Lattice gas on a chain with the infinite-range repulsion 36/r²

Each site of an infinite chain holds at most one classical particle, and every pair at distance r costs V(r) = 36/r². Bound the least energy per site, E₀, over all configurations of density θ = 7/17, 5/12, 5/8, 7/11 or 5/7.

Bounds, including those on the terms of a sum, are rounded outwards (lower ones down, upper ones up). Values marked “about” are rounded to the nearest, and percentages come from the printed numbers.

Number the particles along the chain. The distance from one to its k-th successor is an integer with mean k/θ. If a potential U is convex, Jensen's inequality says that it costs least when that distance takes only the two nearest integers. Summing over k gives Hubbard's lower bound. Here V is convex, with second differences 22, 13/4, 47/50, …, so take U = V.

At θ = 7/17, k = 1 to 7 cost at least (4U(2) + 3U(3))/7 ≥ 6.85714, (U(4) + 6U(5))/7 ≥ 1.55571, (5U(7) + 2U(8))/7 ≥ 0.68549, (2U(9) + 5U(10))/7 ≥ 0.38412, (6U(12) + U(13))/7 ≥ 0.24471, (3U(14) + 4U(15))/7 ≥ 0.17014 and U(17) ≥ 0.12456 per particle. Each further 7 in k adds 17 to the distances, and all those terms add at least 0.81309. The sum, times θ, gives E₀ ≥ 4.4614. Particles at ⌊k/θ⌋ repeat 10101001010010100 and have just these distances, so they are a ground state, and the same series, rounded up, gives E₀ ≤ 4.4615. Allowing real distances k/θ would give about 4.1343, which is 7.3% below that, and keeping only k = 1 would give 2.8235, or 37% below. The bound has a kink in θ wherever k/θ is an integer r, so the chemical potential jumps by Σ r[V(r−1) − 2V(r) + V(r+1)], here over r = 17, 34, …, which is about 0.0531.

At θ = 5/12, k = 1 to 5 cost at least (3U(2) + 2U(3))/5 = 7, (U(4) + 4U(5))/5 = 1.602, (4U(7) + U(8))/5 ≥ 0.70025, (2U(9) + 3U(10))/5 ≥ 0.39377 and U(12) = 0.25 per particle. Each further 5 in k adds 12 to the distances, and all those terms add at least 1.13449. The sum, times θ, gives E₀ ≥ 4.6168. Particles at ⌊k/θ⌋ repeat 101010010100 and have just these distances, so they are a ground state, and the same series, rounded up, gives E₀ ≤ 4.6169. Allowing real distances k/θ would give about 4.2837, which is 7.2% below that, and keeping only k = 1 would give 2.9166, or 37% below. The jump in chemical potential is a sum over r = 12, 24, …, which is about 0.152.

At θ = 5/8, k = 1 to 5 cost at least (2U(1) + 3U(2))/5 = 19.8, (4U(3) + U(4))/5 = 3.65, (U(4) + 4U(5))/5 = 1.602, (3U(6) + 2U(7))/5 ≥ 0.8938 and U(8) = 0.5625 per particle. Each further 5 in k adds 8 to the distances, and all those terms add at least 2.5561. The sum, times θ, gives E₀ ≥ 18.165. Particles at ⌊k/θ⌋ repeat 11011010 and have just these distances, so they are a ground state, and the same series, rounded up, gives E₀ ≤ 18.166. Allowing real distances k/θ would give about 14.457, which is 20% below that, and keeping only k = 1 would give 12.375, or 32% below. The jump in chemical potential is a sum over r = 8, 16, …, which is about 0.519.

At θ = 7/11, k = 1 to 7 cost at least (3U(1) + 4U(2))/7 ≥ 20.5714, (6U(3) + U(4))/7 = 3.75, (2U(4) + 5U(5))/7 ≥ 1.6714, (5U(6) + 2U(7))/7 ≥ 0.9241, (U(7) + 6U(8))/7 ≥ 0.5870, (4U(9) + 3U(10))/7 ≥ 0.4082 and U(11) ≥ 0.2975 per particle. Each further 7 in k adds 11 to the distances, and all those terms add at least 1.9435. The sum, times θ, gives E₀ ≥ 19.188. Particles at ⌊k/θ⌋ repeat 11011011010 and have just these distances, so they are a ground state, and the same series, rounded up, gives E₀ ≤ 19.189. Allowing real distances k/θ would give about 15.260, which is 20% below that, and keeping only k = 1 would give 13.090, or 32% below. The jump in chemical potential is a sum over r = 11, 22, …, which is about 0.197.

At θ = 5/7, k = 1 to 5 cost at least (3U(1) + 2U(2))/5 = 25.2, (U(2) + 4U(3))/5 = 5, (4U(4) + U(5))/5 = 2.088, (2U(5) + 3U(6))/5 = 1.176 and U(7) ≥ 0.7346 per particle. Each further 5 in k adds 7 to the distances, and all those terms add at least 3.3410. The sum, times θ, gives E₀ ≥ 26.814. Particles at ⌊k/θ⌋ repeat 1110110 and have just these distances, so they are a ground state, and the same series, rounded up, gives E₀ ≤ 26.815. Allowing real distances k/θ would give about 21.581, which is 20% below that, and keeping only k = 1 would give 18.000, or 33% below. The jump in chemical potential is a sum over r = 7, 14, …, which is about 0.780.